Quantum bond vibrations in the anion of azulene, C₁₀H₈⁻

In a Su–Schrieffer–Heeger model without Coulomb terms, 11 π electrons in all, each of spin ½, move on 10 carbon atoms, bonded along 1–2–3–4–5–6–7–8–9–10–1, 4–8. The one-electron matrix h has −t on each of the 11 bonds, and each t is the coordinate of its own untruncated oscillator, with the potential (t − 1)²/κ and the quantum ω. In units of an unstrained bond's hopping, κ = 0.5 and ω = 0.05. Enclose the ground energy E, counted from the free oscillators' zero-point energy.

Bounds are rounded outwards (lower ones down, upper ones up), and both terms of a bond's energy are rounded so as to lower it. The tables' gaps come from the printed numbers.

At t = 1, det(x + h) = (x⁴ + x³ − 3x² − x + 1)(x⁶ − x⁵ − 7x⁴ + 5x³ + 13x² − 6x − 4). The occupied Hückel levels are −2.310, −1.652, −1.356, −0.887, −0.477, 0.400, the last singly, which before rounding give −12.963. A Lewis structure that doubles 1–10, 2–3, 4–5, 6–7, at t = 1.5, gives E ≤ −4·2.5 = −10.

At any geometry the electrons' energy is at least −tr|X| + μ, with X = h − μ, and tr|X| ≤ tr(A + XA⁻¹X)/2 for every matrix A > 0. That is quadratic in the t's, so H lies above a set of softened harmonic oscillators. For μ = 0 and a diagonal A, each atom adds −A/2. A bond gains −ct², with c the mean of 1/A on its two atoms, and its ground energy is −c/(1 − κc) + (ω/2)(√(1 − κc) − 1).
A = 2, as in McClelland's bound, gives E ≥ −10·1 − 11(0.6667 + 0.0034) = −17.3711. Better, take A = 1.9 on the eight atoms with two bonds and 2.3 on the two atoms with three bonds:
six bonds of type 2–2: c = 10/19, 1 − κc = 14/19, energy −0.7143 − 0.0036
four bonds of type 2–3: c = 210/437, 1 − κc = 332/437, energy −0.6326 − 0.0033
one bond of type 3–3: c = 10/23, 1 − κc = 18/23, energy −0.5556 − 0.0029
So E ≥ −(8·1.9 + 2·2.3)/2 − 6·0.7179 − 4·0.6359 − 1·0.5585 = −17.3095.

From above, relaxing the bonds to t = 1 + κp, with p the bond order, moves the levels to −2.96, −2.17, −1.77, −1.10, −0.66, 0.47, at an elastic cost of 1.963. From the unrounded levels, that determinant gives E ≤ −14.921, and mixing in states with one phonon and one electron–hole pair gives E ≤ −14.938 (20 ms). The tables give upper minus lower bound relative to the upper bound's gain over Hückel, here 1.975. The choice A = |X|, with μ at the Fermi level, makes the inequality exact at one geometry, but here μ lies on the half-filled level, so |X| is singular. The first two rows are worked above, and the last bound is a separate certificate with a full matrix A.
A | E ≥ | gap
a number | −17.3711 | 123%
by number of bonds | −17.3095 | 120%
optimized (20 ms) | −15.121 | 9.3%

The optimized A leaves frequencies of 0.20, 0.30, 0.44, 0.57, 0.67, 0.70, 0.80, 0.82, 0.83, 0.84, 0.87 times ω. Against the determinant it loses 0.200, 50% of that in the potential's minimum and 50% in zero-point energy, while the phonon admixture gains 0.017. Uncertified:
bonds | relaxed t | mean t in the lower bound
1–2, 1–10 | 1.29 | 1.29
2–3, 9–10 | 1.37 | 1.36
3–4, 8–9 | 1.21 | 1.22
4–5, 7–8 | 1.31 | 1.31
4–8 | 1.24 | 1.24
5–6, 6–7 | 1.32 | 1.32

one change | range of relaxed t | E ≥, optimized A | E ≤ | gap
ω = 0.03 | as above | −15.080 | −14.931 | 7.6%
ω = 0.3 | as above | −15.511 | −15.008 | 25%
ω = 0.5 | as above | −15.766 | −15.053 | 34%
ω = 1 | as above | −16.325 | −15.139 | 55%
κ = 0.1 | 1.04 to 1.07 | −13.421 | −13.358 | 16%
κ = 0.2 | 1.09 to 1.14 | −13.850 | −13.753 | 12%
κ = 0.3 | 1.13 to 1.22 | −14.274 | −14.148 | 11%
κ = 1.2 | 1.48 to 1.90 | −18.132 | −17.708 | 8.9%
κ = 1.5 | 1.58 to 2.14 | −19.450 | −18.898 | 9.3%